Borromean windows of AABC and its parts, in Gaussian wells

Particles move in the three-dimensional continuum at zero total momentum, with H = Σkᵢpᵢ² + gΣxᵢⱼ v(rᵢⱼ), p = −i∇ and v(r) = −exp(−r²). Here k = ħ²/2m is 1/2 for A, 1/5 for B and 1 for C, and x is 1.4 for AA, 1 for AB, 1.8 for AC and 0.86 for BC. Like particles are bosons. For AAB, AAC, ABC and AABC, numbered as written, bound the critical g above which H has negative spectrum. Which can be bound while none of their parts is?

Bounds are rounded outwards (lower ones down, upper ones up), which can only narrow a proved window. The table's ratios come from the printed bounds, and are also rounded outwards.

Counting nodes at zero energy shows that p² + gv first binds at g₀ ∈ [2.684, 2.6841]. So a pair binds at g₀(kᵢ + kⱼ)/x, which is in [1.917, 1.918] for AA, [1.878, 1.879] for AB, [2.236, 2.237] for AC and [3.745, 3.746] for BC.
If the kinetic energy T is at least Σaᵢⱼpᵢⱼ², with each pᵢⱼ conjugate to rᵢⱼ, then H ≥ 0 for g ≤ g₀ min(a/x). The naive shares (kᵢ + kⱼ)/(number of bodies − 1) drop each pair's overall motion, and Hall and Post's (kᵢ + kⱼ)(mᵢ + mⱼ)/Σm do not. Better still, take a simplex with squared edges Dᵢⱼ, put (Dⱼₗ − Dᵢₗ)/2Dᵢⱼ of each spectator's pₗ into pᵢⱼ, match T whenever pᵢ = −pⱼ and the rest vanish, and tune D until a is nearly proportional to x. Shares and their equations are exact rationals, used unrounded, and decimals of a/x are rounded down. In the other direction, a trial state has negative energy above g = ⟨T⟩/⟨−Σxv⟩.

AAB. For AA and AB, the naive a/x = (5/14, 7/20) gives 0.939, and Hall and Post's (0.3174, 0.5444) gives only 0.851. Edges D₁₂ = 22 and D₁₃ = 18 give p₁₂ = (p₁ − p₂)/2 and p₁₃ = (p₁ − p₃)/2 − (1/9)p₂. Matching needs
a₁₂ + 0.7469 a₁₃ ≈ 1
(1/4) a₁₂ + 1.1512 a₁₃ ≈ 0.7
so T = 0.65152 p₁₂² + 0.46656 (p₁₃² + p₂₃²). Now a/x ≥ (0.4653, 0.4665), and nothing binds up to 1.248. A Gaussian with ⟨r²⟩ ≈ (3.35, 2.82) has ⟨T⟩ ≤ 1.184 and ⟨Σxv⟩ ≤ −0.6503, so its energy is negative from g = 1.821.

AAC. For AA and AC, the naive a/x = (5/14, 5/12) gives 0.958, and Hall and Post's (4/7, 1/2) gives 1.342. Edges D₁₂ = 21 and D₁₃ = 28 give p₁₂ = (p₁ − p₂)/2 and p₁₃ = (p₁ − p₃)/2 + (1/8)p₂. Matching needs
a₁₂ + (9/32) a₁₃ = 1
(1/4) a₁₂ + (89/64) a₁₃ = 3/2
so T = (124/169) p₁₂² + (160/169) (p₁₃² + p₂₃²). Now a/x ≥ (0.5240, 0.5259), and nothing binds up to 1.406. A Gaussian with ⟨r²⟩ ≈ (2.57, 3.25) has ⟨T⟩ ≤ 1.956 and ⟨Σxv⟩ ≤ −0.9529, so its energy is negative from g = 2.053.

ABC. For AB, AC and BC, the naive a/x = (7/20, 5/12, 30/43) gives 0.939, and Hall and Post's (0.6125, 5/16, 45/43) gives only 0.838. Edges D₁₂ = 22, D₁₃ = 42 and D₂₃ = 41 give p₁₂ = (p₁ − p₂)/2 − (1/44)p₃, p₁₃ = (p₁ − p₃)/2 + (19/84)p₂ and p₂₃ = (p₂ − p₃)/2 + (10/41)p₁. Matching needs
a₁₂ + 0.0750 a₁₃ + 0.0656 a₂₃ ≈ 0.7
0.2732 a₁₂ + a₁₃ + 0.5534 a₂₃ ≈ 1.5
0.2278 a₁₂ + 0.5274 a₁₃ + a₂₃ ≈ 1.2
so T ≈ 0.5873 p₁₂² + 1.058 p₁₃² + 0.5081 p₂₃². Now a/x ≥ (0.5873, 0.5879, 0.5908), and nothing binds up to 1.576. A Gaussian with ⟨r²⟩ ≈ (2.28, 3.55, 3.58) has ⟨T⟩ ≤ 1.575 and ⟨Σxv⟩ ≤ −0.6791, so its energy is negative from g = 2.320.

AABC. For AA, AB, AC and BC, the naive a/x = (5/21, 7/30, 5/18, 20/43) gives 0.626, and Hall and Post's (2/7, 0.4900, 1/4, 36/43) gives 0.671. Edges D₁₂ = 44, D₁₃ = 37, D₁₄ = 67 and D₃₄ = 63 give p₁₂ = (p₁ − p₂)/2, p₁₃ = (p₁ − p₃)/2 − (7/74)p₂ − (2/37)p₄, p₁₄ = (p₁ − p₄)/2 + (23/134)p₂ + (13/67)p₃ and p₃₄ = (p₃ − p₄)/2 + (5/21)(p₁ + p₂). Matching needs
a₁₂ + 0.7071 a₁₃ + 0.2156 a₁₄ ≈ 1
(1/4) a₁₂ + 1.1644 a₁₃ + 0.0941 a₁₄ + 0.0686 a₃₄ ≈ 0.7
(1/4) a₁₂ + 0.3086 a₁₃ + 1.4511 a₁₄ + 0.5448 a₃₄ ≈ 1.5
0.3977 a₁₃ + 0.9634 a₁₄ + a₃₄ ≈ 1.2
so T ≈ 0.5597 p₁₂² + 0.4024 (p₁₃² + p₂₃²) + 0.7226 (p₁₄² + p₂₄²) + 0.3438 p₃₄². Now a/x ≥ (0.3997, 0.4023, 0.4014, 0.3998), and nothing binds up to 1.072. A Gaussian with ⟨r²⟩ ≈ (2.74, 2.39, 3.74, 3.58) has ⟨T⟩ ≤ 2.309 and ⟨Σxv⟩ ≤ −1.463, so its energy is negative from g = 1.579.

Sums of correlated Gaussians (their number and time in brackets) give upper bounds. The last column is the critical g relative to the g at which one of the cluster's pairs first binds, so it is at most 1.
cluster | critical g ≥ | ≤, small basis | ≤, large basis | ratio
AAB | 1.248 | 1.498 (8, 0.1 s) | 1.492 (32, 1.0 s) | [0.664, 0.795]
AAC | 1.406 | 1.687 (8, 0.1 s) | 1.678 (32, 1 s) | [0.733, 0.876]
ABC | 1.576 | 1.879 (8, 0.09 s) | 1.851 (32, 0.6 s) | [0.838, 0.986]
AABC | 1.072 | 1.366 (10, 0.2 s) | 1.355 (48, 3.6 s) | [0.570, 0.722]
AAB is bound with no bound part for 1.492 < g ≤ 1.878. AAC is bound with no bound part for 1.678 < g ≤ 1.917. ABC is bound with no bound part for 1.851 < g ≤ 1.878. AABC has negative spectrum before any pair does, but AAB is only excluded up to 1.248, so which of them binds first is undecided.